Ground-state bootstrap of a triangle of quartic oscillators

On the whole of ℝ³, with ħ = 1, H = ½(p_x² + p_y² + p_z²) + V and
  V = (x² + y² + z²) + 0.1(x⁴ + y⁴ + z⁴) + 3(xy + xz + yz).
Bound the ground energy E₀ on both sides.

Bounds, including derived ones, are rounded outwards (lower ones down, upper ones up). Widths and growth factors come from the printed numbers, and keep two significant digits.

Expanded, V = 0.1x⁴ + 0.1y⁴ + 0.1z⁴ + x² + 3xy + 3xz + y² + 3yz + z². The ground state is invariant under (x, y, z) → (−x, −y, −z), (y, z) → (z, y) and (x, y) → (y, x). The partial derivatives of V are
  V_x = 0.4x³ + 2x + 3y + 3z
  V_y = 0.4y³ + 3x + 2y + 3z
  V_z = 0.4z³ + 3x + 3y + 2z
Stationarity, ⟨[H, O]⟩ = 0, gives
  O = xp_x: ⟨p_x²⟩ = 0.4⟨x⁴⟩ + 2⟨x²⟩ + 3⟨xy⟩ + 3⟨xz⟩
So E₀ = ⟨ε⟩, with ε = 0.3x⁴ + 0.3y⁴ + 0.3z⁴ + 2x² + 6xy + 6xz + 2y² + 6yz + 2z².

Every state has ⟨O†O⟩ ≥ 0, and the ground state also has ⟨O†[H, O]⟩ ≥ 0, as O cannot lower its energy. For O = ∂_x + W, with a polynomial W, these are ⟨P⟩ ≥ 0 and ⟨N⟩ ≥ 0, where
  P = xV_x + W² − W_x, N = ½V_xx − 2WV_x + 0.5|∇W|², and likewise in the other variables.

From below:
  O = ∂_x + x + 0.8y + 0.8z: P₁ = 0.4x⁴ + 3x² + 4.6xy + 4.6xz + 0.64y² + 1.28yz + 0.64z² − 1
  O = ∂_y + 0.8x + y + 0.8z: P₂ = 0.4y⁴ + 0.64x² + 4.6xy + 1.28xz + 3y² + 4.6yz + 0.64z² − 1
  O = ∂_z + 0.8x + 0.8y + z: P₃ = 0.4z⁴ + 0.64x² + 1.28xy + 4.6xz + 0.64y² + 4.6yz + 3z² − 1
  ε − 0.5P₁ − 0.5P₂ − 0.5P₃ = 0.1x⁴ + 0.1y⁴ + 0.1z⁴ − 0.14x² + 0.76xy + 0.76xz − 0.14y² + 0.76yz − 0.14z² + 1.5
This equals −0.15 + Σ vᵀGv, where the positive pivots of G's Gaussian elimination show that it is a sum of squares:
  v = (z², yz, y², xz, xy, x², 1), G = [0.1, 0, −0.041, 0, −0.058, −0.041, −0.098; 0, 0.082, 0, 0.058, 0.058, −0.058, 0.325; −0.041, 0, 0.1, −0.058, 0, −0.041, −0.098; 0, 0.058, −0.058, 0.082, 0.058, 0, 0.325; −0.058, 0.058, 0, 0.058, 0.082, 0, 0.325; −0.041, −0.058, −0.041, 0, 0, 0.1, −0.098; −0.098, 0.325, −0.098, 0.325, 0.325, −0.098, 1.65], pivots ≈ 0.10, 0.082, 0.083, 5.4×10⁻⁴, 2.5×10⁻⁴, 8.8×10⁻⁴, 0.026
  v = (z, y, x), G = [0.056, 0.055, 0.055; 0.055, 0.056, 0.055; 0.055, 0.055, 0.056], pivots ≈ 0.056, 0.0020, 0.0015
Hence E₀ ≥ −0.15.

From above:
  O = ∂_x + 1.4x + 0.1y + 0.1z: N₄ = −1.12x⁴ − 0.08x³y − 0.08x³z − 5x² − 8.8xy − 8.8xz − 0.6y² − 1.2yz − 0.6z² + 1.99
  O = ∂_y + 0.1x + 1.4y + 0.1z: N₅ = −0.08xy³ − 1.12y⁴ − 0.08y³z − 0.6x² − 8.8xy − 1.2xz − 5y² − 8.8yz − 0.6z² + 1.99
  O = ∂_z + 0.1x + 0.1y + 1.4z: N₆ = −0.08xz³ − 0.08yz³ − 1.12z⁴ − 0.6x² − 1.2xy − 8.8xz − 0.6y² − 8.8yz − 5z² + 1.99
  −ε − 0.32N₄ − 0.32N₅ − 0.32N₆ = 0.0584x⁴ + 0.0256x³y + 0.0256x³z + 0.0256xy³ + 0.0256xz³ + 0.0584y⁴ + 0.0256y³z + 0.0256yz³ + 0.0584z⁴ − 0.016x² + 0.016xy + 0.016xz − 0.016y² + 0.016yz − 0.016z² − 1.9104
This equals −1.96 + vᵀGv:
  v = (z², yz, y², xz, xy, x², 1), G = [0.0584, 0.0128, −0.02, 0.0128, −0.01, −0.02, −0.008; 0.0128, 0.04, 0.0128, 0.01, 0.01, −0.01, 0.008; −0.02, 0.0128, 0.0584, −0.01, 0.0128, −0.02, −0.008; 0.0128, 0.01, −0.01, 0.04, 0.01, 0.0128, 0.008; −0.01, 0.01, 0.0128, 0.01, 0.04, 0.0128, 0.008; −0.02, −0.01, −0.02, 0.0128, 0.0128, 0.0584, −0.008; −0.008, 0.008, −0.008, 0.008, 0.008, −0.008, 0.0496], pivots ≈ 0.058, 0.037, 0.044, 0.034, 0.031, 0.029, 0.025
Hence E₀ ≤ 1.96.

Give weight 1 to x, y and z and weight 2 to each momentum. Both conditions, for all O up to a total weight, and stationarity, for products of two such O, form a semidefinite program in the moments. Its least and greatest ⟨H⟩ bound E₀, and its duals are checked exactly. The width between the bounds is relative to the zero-point energy, E₀ − min V ≈ 2.19.

constraints | free moments | lower | upper | width | seconds
⟨V⟩ with position moments only | 6 | −1.4913 | none | — | 0.04
weight 2, without ⟨O†[H, O]⟩ ≥ 0 | 6 | −0.08 | none | — | 0.04
weight 2 (13 operators) | 6 | −0.08 | 1.22 | 0.59 | 0.08
weight 3 (32 operators) | 15 | 0.827 | 1.14 | 0.14 | 0.2
weight 4 (71 operators) | 29 | 0.8774 | 0.975 | 0.045 | 0.8
weight 5 (140 operators) | 54 | 0.879352 | 0.8856 | 0.0029 | 5
weight 6 (259 operators) | 92 | 0.8793790 | 0.879406 | 1.2×10⁻⁵ | 53

Trial states give E₀ ≤ 1.65 (Hartree product) and E₀ ≤ 0.8793809 (24 oscillator states a variable). The bootstrap's upper bound passes the first at weight 2.

With constraints left out at weight 5, each bound's distance from the opposite end of the best interval, [0.8793790, 0.8793809], grows by the factor in brackets:

restriction | lower | upper
momenta appear in no product | 0.792 (×3000) | 1.13 (×40)
no product of two momenta | 0.8774 (×69) | 0.953 (×12)
⟨O†O⟩ only without momenta | 0.87860 (×27) | 0.941 (×9.9)
⟨O†[H, O]⟩ ≥ 0 only to weight 4, stationarity kept | 0.8774 (×69) | 0.975 (×15)
⟨O†O⟩ only to weight 4 | 0.87906 (×11) | 0.926 (×7.5)

The same constraints bound other means. The further columns are uncertified.

mean of | certified at weight 5 | a loose optimum at weight 2, without ⟨O†[H, O]⟩ ≥ 0 | Hartree product state
x² | [1.3527, 1.3577] | 2.158 | 2.59
xy | [−0.5963, −0.5937] | −0.99 | −1.27
x⁴ | [3.834, 3.858] | 5.232 | 8.84
p_x² | [0.6766, 0.6809] | 0.50 | 1.12

The loose optimum has ⟨x⁴⟩/⟨x²⟩² = 1.12, while the true ratio is in [2.079, 2.109]. The covariance of x and y is in [−0.5963, −0.5937], so they are anticorrelated. The harmonic approximation min V + ½Σω, with min V ≈ −1.311 and ω ≈ 0.48, 1.36, 3.22, gives 1.219, which is provably too high.